Density-matrix conditions for a 10-site piece of the triangular lattice in the attractive Hubbard model

The sites, with one orbital each, lie on a triangular grid:

       1
 2   3   4   5
   6   7   8   9
        10

The 17 nearest-neighbour bonds are 2–3–4–5, 6–7–8–9, 1–3, 1–4, 2–6, 3–6, 3–7, 4–7, 4–8, 5–8, 5–9, 7–10 and 8–10. The Hamiltonian is H = −t Σ hᵢⱼ + Σ εᵢnᵢ + U Σ nᵢ↑nᵢ↓, where hᵢⱼ = Σσ (c†ᵢσ cⱼσ + h.c.) hops along a bond. Here t = −1 and U = −2, so energies are in units of |t|. The site energy εᵢ is 2 on sites 5 and 6, and 0 elsewhere.

We bound E₀, the lowest energy of this finite lattice model with 11 electrons and any spin, by minimizing ⟨H⟩ under conditions that every two-electron density matrix obeys. The dual solutions are verified in interval arithmetic.

Bounds are rounded outwards (lower ones down, upper ones up). Gaps, gains and their percentages come from the printed numbers.

The one-electron levels are −1.958, −1.943, −1.163, −0.728, −0.326, −0.111, 1.271, 1.483, 3.177 and 4.299, so 11 free electrons leave an open shell, with one in the orbital at −0.111. The best determinant found gives E₀ ≤ −19.0519 and a Lanczos vector of spin 1/2 over 52,920 determinants gives E₀ ≤ −19.3954, a correlation energy of 0.3435.

Averaged over spin rotations and the symmetry (1↔10, 2↔9, 3↔8, 4↔7, 5↔6), the one- and two-electron density matrices have 1355 distinct entries, which fix ⟨H⟩ and are tied by ⟨Σnᵢ⟩ = 11 and ⟨c†c(Σnᵢ − 11)⟩ = 0. Condition D asks for ⟨A†A⟩ ≥ 0 for every combination A of products cc, which gives blocks of 55 singlet and 45 triplet pairs. Alone, it lets all 55 electron pairs take the ground state of two electrons with the one-body terms divided by 10. That energy is at least −2.0682 for a singlet and −0.3901 for a triplet, so E₀ ≥ 55×(−2.0682) = −113.7510. This puts 3.50 electrons in one orbital.

Q does the same for c†c†, and G for c†c less a constant, with 100 charge and 100 spin operators. T1 and T2 ask for ⟨A†A + AA†⟩ ≥ 0 with A made of ccc or of c†cc, in which three-electron terms cancel. Here their terms lie on at most two sites or on one of the 34 connected triples. Symmetry splits the blocks further.

conditions | largest block | seconds | E₀ ≥ | gap/correlation energy
DQ | 30 | 1.9 | −71.313 | 15114%
DG | 50 | 4.5 | −20.010 | 179%
DQG | 50 | 4.8 | −19.8289 | 126%
DQG + T1 | 79 | 5.8 | −19.8259 | 125%
DQG + T2 terms within a bond | 56 | 4.7 | −19.8289 | 126%
DQG + T2 terms on any two sites | 140 | 6.5 | −19.8198 | 124%
DQG + T1 + T2 | 242 | 26 | −19.7487 | 103%

The optima found violate the missing conditions by these lowest eigenvalues, for A with a unit vector of coefficients over distinct products of spin orbitals.

optimum | Q (singlet, triplet) | G (charge, spin) | T1 (spin ½, 3/2) | T2 (spin ½, 3/2)
D | −2.4, −2.3 | −15, −16 | −3.4, −3.3 | −16, −16
DQ | imposed | −3.5, −3.5 | −0.50, −0.43 | −3.5, −3.5
DG | −0.14, −0.11 | imposed | −0.062, −0.0049 | −0.068, −0.013
DQG | imposed | imposed | −0.0053, −0.0015 | −0.014, −0.0068
DQG + T1 | imposed | imposed | imposed | −0.013, −0.0061

A most violated T2 operator at the DQG optimum has 3%, 78% and 19% of its weight on one, two and three sites. Of the 0.0802 that T1 and T2 gain together, T1 alone brings 4% and T2 within bonds 0%. Taking one block out of DQG lowers its unrounded bound by 51.255 for G's spin block, 0.072 for Q's triplets, 0.060 for G's charge block, 0.032 for Q's singlets, 0.029 for D's singlets and 0.016 for D's triplets. Some of the uncertified optimal moments compare with the symmetry-averaged trial state's as follows.

moment | DQ | DQG | all five | trial state
⟨n₁⟩ | 1.067 | 1.201 | 1.204 | 1.295
⟨n₂⟩ | 1.033 | 1.415 | 1.410 | 1.415
⟨n₃⟩ | 1.198 | 1.296 | 1.302 | 1.258
⟨n₄⟩ | 1.191 | 1.301 | 1.311 | 1.267
⟨n₅⟩ | 1.012 | 0.287 | 0.274 | 0.264
⟨n₁↑n₁↓⟩ | 3.786 | 0.453 | 0.453 | 0.475
⟨n₂↑n₂↓⟩ | 3.890 | 0.631 | 0.625 | 0.514
⟨n₃↑n₃↓⟩ | 3.380 | 0.485 | 0.480 | 0.435
⟨n₄↑n₄↓⟩ | 3.395 | 0.488 | 0.485 | 0.437
⟨n₅↑n₅↓⟩ | 3.961 | 0.060 | 0.049 | 0.027
⟨h₁₃⟩ | −0.127 | −1.103 | −1.089 | −1.168
⟨h₁₄⟩ | −0.114 | −1.073 | −1.062 | −1.099
⟨h₂₃⟩ | −0.159 | −0.659 | −0.664 | −0.800
⟨h₂₆⟩ | 0.006 | −0.702 | −0.692 | −0.746
⟨h₃₄⟩ | −0.139 | −0.935 | −0.942 | −0.917
⟨S₁·S₃⟩ | −0.007 | −0.087 | −0.087 | −0.099
⟨S₁·S₄⟩ | −0.006 | −0.082 | −0.084 | −0.090
⟨S₂·S₃⟩ | −0.011 | −0.036 | −0.039 | −0.045
⟨S₂·S₆⟩ | 0.000 | −0.046 | −0.046 | −0.040
natural occupation 5 | 1.000 | 1.634 | 1.595 | 1.954
natural occupation 6 | 1.000 | 1.371 | 1.392 | 1.008
natural occupation 7 | 1.000 | 0.116 | 0.140 | 0.083

As U varies, the first three rungs give these lower bounds.

U | best determinant | trial spin | E₀ ≤ | DQ | DG | DQG | last gap/correlation energy
−4 | −26.782 | 1/2 | −27.507 | −145.032 | −28.864 | −28.739 | 170%
1 | −9.117 | 1/2 | −9.214 | −9.585 | −9.326 | −9.267 | 55%
2 | −5.947 | 1/2 | −6.356 | −7.455 | −6.722 | −6.575 | 54%
4 | −0.185 | 1/2 | −1.526 | −4.250 | −2.632 | −2.331 | 60%
8 | 6.757 | 1/2 | 5.256 | 0.690 | 2.732 | 3.626 | 109%
16 | 16.430 | 1/2 | 15.003 | 9.334 | 9.655 | 12.774 | 156%